Boundary terms in a cluster bound for the infinite-U Hubbard model on a chain with triangles and four sites per cell at n = 3/4

Spin-½ electrons move on an infinite one-dimensional lattice with sites A, B, C and D in each cell, and the operators c are projected so that no site is doubly occupied. Each cell's bonds, with the far end's cell offset in brackets, are of four types:
  α: A–B, B–C
  β: A–C
  γ: A–D, C–D
  δ: D–D(1)
Coordination numbers are 3 for A and C, 2 for B, and 4 for D.

  H = −Σ_bonds t T_ij,

with T_ij = Σ_σ (c†_iσ c_jσ + h.c.) and n_i = n_i↑ + n_i↓. Here t = 1. There are n = 3/4 electrons per site, or 3 per cell, and e is the ground-state energy per site.

Take the clusters I = D0 A1 C1 D1 D2 and II = D0 A1 B1 D1 D2, with sites numbered 1 to 5 in that order. Sites are named by position, so B1 is site B of cell 1. Which equalities between the means of equivalent operators raise their lower bound on e most, starting from equal weights?

Bounds are rounded outwards (lower ones down, upper ones up). Gaps and percentages come from the printed numbers.

Averaging a ground state over the lattice's symmetries keeps its energy and gives equivalent terms equal means. The equivalent sites are A ~ C. So if a cluster operator h has the same total coefficient, for each type of term, as one cell of H − μ Σ n_i, then 4e − 3μ = ⟨h⟩, which is at least the lowest level λ of h over all sectors of particle number and Sᶻ. Each bound has its own best μ, and a cluster's means refer to a mixture of the lowest states of h with the right density. Cluster I has the bonds β 23, γ 24 34, δ 14 45. Cluster II has the bonds α 23, γ 24, δ 14 45. Equal weights on all their symmetric copies give
  h on I = −T_23 − 0.5(T_24 + T_34) − (1/6)(T_14 + T_45) − μ[0.5(n_2 + n_3) + (1/9)(n_1 + n_4 + n_5)],
  h on II = −2 T_23 − T_24 − (1/3)(T_14 + T_45) − μ[(n_2 + n_3) + (2/9)(n_1 + n_4 + n_5)],
and, adding the two λ, e ≥ −0.8176 at μ ≈ 1.79. The largest sector has 30 states. Some of the means that should agree are (uncertified)
  T_24 in I 0.678, T_24 in II 0.725;
  T_14 in I 0.150, T_14 in II 0.209;
  n_2 in I 0.716, n_2 in II 0.643;
  n_1 in I 0.986, n_4 in I 0.595, n_1 in II 0.970, n_4 in II 0.633.

Upper bounds come from trial states. Uncorrelated sites, filled at random, have energy 0. A Fermi sea with one fixed spin direction on each site (a net spin of 0.38 per site) gives e ≤ −0.4417. Matrix-product states of bond dimension 16, 40 and 100 give e ≤ −0.6130, −0.6141 and −0.6142. A gap is the distance from a lower bound to −0.6142, relative to the energy 0.6142 gained over the uncorrelated sites.

If operators F and G are equivalent in the lattice, a multiple of F − G may be added to h, and the best one forces ⟨F⟩ = ⟨G⟩. Below, operators are averaged over the permutations generated by (2 3) and (1 5) in I, and by (1 5) in II. We write S_i for the spin at i and S_ij = ½ c†_i σ c_j + h.c. (σ being the Pauli matrices). For the five types of operator whose means disagree most, among simple ones on up to three orbitals, imposing just the most violated relation gives
  n_1 in I − n_4 in I, with mean 0.391: e ≥ −0.7826;
  n_1 S_2·S_4 in II − n_1 S_2·S_4 in I, with mean 0.193: e ≥ −0.8154;
  S_2·S_4 in II − S_2·S_4 in I, with mean 0.190: e ≥ −0.8158;
  S_1·S_5 in II − S_1·S_5 in I, with mean 0.165: e ≥ −0.8176;
  n_2 S_1·S_5 in II − n_2 S_1·S_5 in I, with mean 0.123: e ≥ −0.8176.
Each step below makes such trials and keeps the best, reoptimizing all coefficients. An arrow is a translation, and ~ another symmetry.
step | F | G | their sites | ⟨F⟩, ⟨G⟩ before | both after | lower bound | its rise as a share of the starting gap
1 | n_1 in I | n_4 in I | D0 → D1 | 0.986, 0.595 | 0.694 | −0.7826 | 17%
2 | n_1 in II | n_4 in II | D0 → D1 | 0.955, 0.561 | 0.772 | −0.7310 | 25%
3 | n_1 T_45 in II | n_1 T_45 in I | D0 D1 D2 → D0 D1 D2 | 0.370, 0.146 | 0.310 | −0.7251 | 2.9%
4 | n_1 S_2·S_4 in II | n_1 S_2·S_4 in I | D0 A1 D1 → D0 A1 D1 | −0.022, −0.142 | −0.140 | −0.7250 | 0.05%
5 | n_4 T_12 in II | n_4 T_12 in I | D1 D0 A1 → D1 D0 A1 | 0.050, −0.131 | −0.125 | −0.7247 | 0.1%
6 | S_4·S_12 in I | S_4·S_12 in II | D1 D0 A1 → D1 D0 A1 | −0.108, −0.175 | −0.140 | −0.7200 | 2.3%
7 | n_2 in I | n_2 in II | A1 → A1 | 0.765, 0.699 | 0.731 | −0.7182 | 0.9%
8 | n_1 n_5 in II | n_1 n_5 in I | D0 D2 → D0 D2 | 0.602, 0.546 | 0.566 | −0.7179 | 0.1%
9 | n_1 S_4·S_5 in II | n_1 S_4·S_5 in I | D0 D1 D2 → D0 D1 D2 | 0.024, −0.007 | −0.0003 | −0.7177 | 0.1%

At step 2 the largest mismatch, 0.519 between T_15 in I and T_15 in II, would have gained 0.0008, against 0.0516 for the one kept. Steps 3, 4, 5, 6, 8 and 9 bring in operators that h did not contain. Rounded to three decimals, the final certificate, at μ = 2.201, adds to h
  0.567(n_1 in I − n_4 in I) + 0.809(n_1 in II − n_4 in II) + 0.107(n_1 T_45 in II − n_1 T_45 in I) + 0.2(n_1 S_2·S_4 in II − n_1 S_2·S_4 in I) − 0.109(n_4 T_12 in II − n_4 T_12 in I) + 0.675(S_4·S_12 in I − S_4·S_12 in II) + 0.203(n_2 in I − n_2 in II) + 0.063(n_1 n_5 in II − n_1 n_5 in I) + 0.039(n_1 S_4·S_5 in II − n_1 S_4·S_5 in I).
With 0, 1, 2, … electrons the lowest levels are about 0.00, −2.33, −3.289, −3.314, −3.313, −2.85 on I; 0.00, −4.48, −6.08, −6.160, −6.160, −6.160 on II. The proved minima give e ≥ [−3.3136 − 6.1604 + 2.201 × 3]/4 ≥ −0.7178. A separate certificate, not shown, has less rounded coefficients, and its own minima over all particle numbers give −0.7177.

Optimizing the weights of H's terms imposes 6 relations and gives −0.7168. Whole families add to that:
family | more relations | lower bound | share of that gap closed
+ the families on up to two orbitals together | 10 | −0.7168 | 0%
+ the families on up to three orbitals together | 34 | −0.7166 | 0.2%
The families n_i n_j, T_ij, S_i·S_j, n_k T_ij, S_k·S_ij, n_k n_i n_j and n_k S_i·S_j, with 34 relations in all, gain next to nothing alone and have no row. The last row took 0.6 s from a warm start, and the nine chosen relations reach 99% of its gain over their starting point.

The gap 0.1024 of the best bound splits among the terms of H by the difference of their uncertified means:
term | coefficient per site | mean in the bound | in the best trial state | part of the gap
T_ij on α bonds | −0.5 | 0.4901 | 0.3615 | 0.0643
T_ij on β bonds | −0.25 | 0.5356 | 0.5532 | −0.0044
T_ij on γ bonds | −0.5 | 0.5022 | 0.4351 | 0.0336
T_ij on δ bonds | −0.25 | 0.3461 | 0.3107 | 0.0089

Result: −0.7166 ≤ e ≤ −0.6142, a gap of 17%. The lower bound comes from adding the families on up to three orbitals together, by a separate certificate that is not shown. The best mean-field energy found, −0.4417, is too high by 0.1725 to 0.2749.